Ground-state phase diagram of the hard-core lattice gas on the triangular bilayer

The infinite triangular bilayer consists of the integer points (x, y, z) with z = 0 or 1, with metric R² = x² + xy + y² + z². Each site has an occupation n = 0 or 1, and H = Σ V nᵢnⱼ − Σ μ nᵢ, counting each pair once, with couplings labelled by symmetry class. No two particles may form a pair of class 1.

class | R² | example | pairs per site
1 | 1 | (0,0,0) to (1,0,0), Δz = 0 | 3
1′ | 1 | (0,0,0) to (0,0,1), Δz = ±1 | 1/2
2 | 2 | (0,0,0) to (1,0,1) | 3
3 | 3 | (0,0,0) to (1,1,0) | 3

Bound the ground-state energy per site, E₀, for all real V₁′, V₂, V₃ and μ.

With spatial averages θ = ⟨n⟩ and P = ⟨nᵢnⱼ⟩, the energy per site is E = −μθ + (1/2)V₁′P₁′ + 3V₂P₂ + 3V₃P₃. An inequality that holds in every state of a small cluster can be averaged over all the cluster's symmetry images. That makes it a linear constraint on these moments in any configuration, periodic or not. Below, a, b, c, … are the values on a cluster's sites, in order, and brackets give the classes of their pairs.

On the pair a (0,0,0), b (1,1,0) [in class 3], L₁ = ⟨b(1−a)⟩ = θ − P₃ ≥ 0.
On the tetrahedron a (0,0,0), b (1,0,0), c (0,1,0), d (0,0,1) [ab, ac, bc excluded; ad in class 1′; bd, cd in 2], the integer N = a+b+c−d has ⟨N⟩ = 2θ and ⟨N²⟩ = 4θ − 2P₁′ − 4P₂, so N(N−1) ≥ 0 gives L₂ = θ − P₁′ − 2P₂ ≥ 0.
On the rhombus a (0,0,0), b (1,0,0), c (0,1,0), d (1,1,0) [ab, ac, bc, bd, cd excluded; ad in 3], N = a+b+c+d has ⟨N⟩ = 4θ and ⟨N²⟩ = 4θ + 2P₃, so (N−1)(N−2) ≥ 0 gives L₃ = 1 − 4θ + P₃ ≥ 0.
On a (0,0,0), b (1,0,0), c (0,1,0), d (1,1,0), e (1,0,1), f (0,1,1) [ab, ac, bc, bd, cd, ef excluded; be, cf in 1′; ae, af, bf, ce, de, df in 2; ad in 3], N = a+b+c+d−e−f has ⟨N⟩ = 2θ and ⟨N²⟩ = 6θ − 4P₁′ − 12P₂ + 2P₃, so N(N−1) ≥ 0 gives L₄ = 2θ − 2P₁′ − 6P₂ + P₃ ≥ 0.
On the sites of L₄, N = a+b+c+d+e+f has ⟨N⟩ = 6θ and ⟨N²⟩ = 6θ + 4P₁′ + 12P₂ + 2P₃, so (N−1)(N−2) ≥ 0 gives L₅ = 1 − 6θ + 2P₁′ + 6P₂ + P₃ ≥ 0.
On a (0,0,0), b (1,0,0), c (0,1,0), d (0,0,1), e (1,0,1), f (0,1,1) [ab, ac, bc, de, df, ef excluded; ad, be, cf in 1′; ae, af, bd, bf, cd, ce in 2], N = a+b+c+d+e+f has ⟨N⟩ = 6θ and ⟨N²⟩ = 6θ + 6P₁′ + 12P₂, so (N−1)(N−2) ≥ 0 gives L₆ = 1 − 6θ + 3P₁′ + 6P₂ ≥ 0.
On a (1,−1,0), b (0,0,0), c (1,0,0), d (2,0,0), e (0,1,0), f (1,1,0), g (0,0,1), k (1,0,1), l (0,1,1), m (1,1,1), add these lines, whose means follow the arrows:
  −(a + b + d + f + g + l + m) − 2(c + e + k) → −13θ
  2ck + bg + el + fm → 5P₁′
  2ek + ag + ak + bk + bl + cg + cl + cm + dk + dm + eg + em + fk + fl → 15P₂
  ad + ae + de → 3P₃
Over 84 allowed states the least sum is −2, so L₇ = 2 − 13θ + 5P₁′ + 15P₂ + 3P₃ ≥ 0.
On a (1,0,0), b (2,0,0), c (0,1,0), d (1,1,0), e (2,1,0), f (0,2,0), g (1,2,0), k (1,0,1), l (2,0,1), m (0,1,1), o (1,1,1), p (2,1,1), r (0,2,1), s (1,2,1), add:
  −(a + b + c + e + f + g + k + l + m + p + r + s) − 2(d + o) → −16θ
  2do + ak + bl + cm + ep + fr + gs → 8P₁′
  al + am + ao + bk + bo + bp + ck + co + cr + dk + dl + dm + dp + dr + ds + el + eo + es + fm + fo + fs + go + gp + gr → 24P₂
  ae + af + bc + bg + cg + ef + kp + kr + lm + ls + ms + pr → 12P₃
Over 361 allowed states the least sum is −2, so L₈ = 1 − 8θ + 4P₁′ + 12P₂ + 6P₃ ≥ 0.

These, with the obvious P₁′ ≥ 0, P₂ ≥ 0 and P₃ ≥ 0, enclose a polytope with 9 vertices. As E is linear, its least value at a vertex bounds E₀ from below.

vertex | k with Lₖ = 0 | θ | P₁′ | P₂ | P₃ | E
I | 1, 2, 4 | 0 | 0 | 0 | 0 | 0
II | 1, 2, 3, 5, 6 | 1/3 | 1/3 | 0 | 1/3 | (V₁′ + 6V₃ − 2μ)/6
III | 1, 2, 3, 4, 6 | 1/3 | 0 | 1/6 | 1/3 | (3V₂ + 6V₃ − 2μ)/6
IV | 1, 6 | 1/6 | 0 | 0 | 1/6 | (3V₃ − μ)/6
V | 2, 3, 4, 5, 7, 8 | 1/4 | 1/4 | 0 | 0 | (V₁′ − 2μ)/8
VI | 3, 4, 5, 6, 7, 8 | 1/4 | 0 | 1/12 | 0 | (V₂ − μ)/4
VII | 8 | 1/8 | 0 | 0 | 0 | −μ/8
VIII | 6, 7, 8 | 1/6 | 0 | 0 | 1/18 | (V₃ − μ)/6
IX | 5, 6, 7 | 2/9 | 1/9 | 0 | 1/9 | (V₁′ + 6V₃ − 4μ)/18

Periodic structures realize these:
I: the empty lattice.
II: particles only where x − y ≡ 0 mod 3 (6-site cell).
III: particles only where x − y + z ≡ 0 mod 3 (6-site cell).
IV: particles only at (0,0,0), with periods (1,1,0), (−1,2,0) (6-site cell).
V: particles only at (0,0,0), (0,0,1), with periods (2,0,0), (0,2,0) (8-site cell).
VI: particles only at (0,0,0), (1,0,1), with periods (2,0,0), (0,2,0) (8-site cell).
VII: particles only at (0,0,0), with periods (2,0,0), (0,2,0) (8-site cell).
VIII: particles only where x − y + 3z ≡ 0 mod 6 (12-site cell).
IX: particles only at (0,0,0), (1,1,0), (0,0,1), (2,2,1), with periods (3,0,0), (0,3,0) (18-site cell).

As all 9 are realized, the bound is always exact. A realized vertex is a ground state wherever no adjacent vertex (in brackets) is lower, for example:
VII: μ ≥ 0 (I), V₁′ ≥ μ (V), 2V₂ ≥ μ (VI), 4V₃ ≥ μ (VIII).
VIII: V₃ ≥ 0 (IV), 3V₁′ ≥ 4V₃ + 2μ (V), 3V₂ ≥ 2V₃ + μ (VI), μ ≥ 4V₃ (VII), V₁′ + 3V₃ ≥ μ (IX).
IX: V₁′ + 6V₃ ≥ μ (II), 5V₁′ ≥ 24V₃ + 2μ (V), 9V₂ ≥ 2V₁′ + 12V₃ + μ (VI), μ ≥ V₁′ + 3V₃ (VIII).

The last table starts from the box in which each moment has its own range, and admits the Lₖ by cluster size. It counts the region's vertices and those that a structure realizes. The searches whose results were kept took 0.2 s, with candidate clusters and inequalities already listed.

inequalities | vertices | realized | relative volume
none | 16 | 1 | 4500
up to 2 sites | 12 | 1 | 2250
up to 4 sites | 7 | 4 | 2.01
up to 6 sites | 7 | 6 | 1.013
up to 10 sites | 9 | 8 | 1.006
up to 14 sites | 9 | 9 | 1.00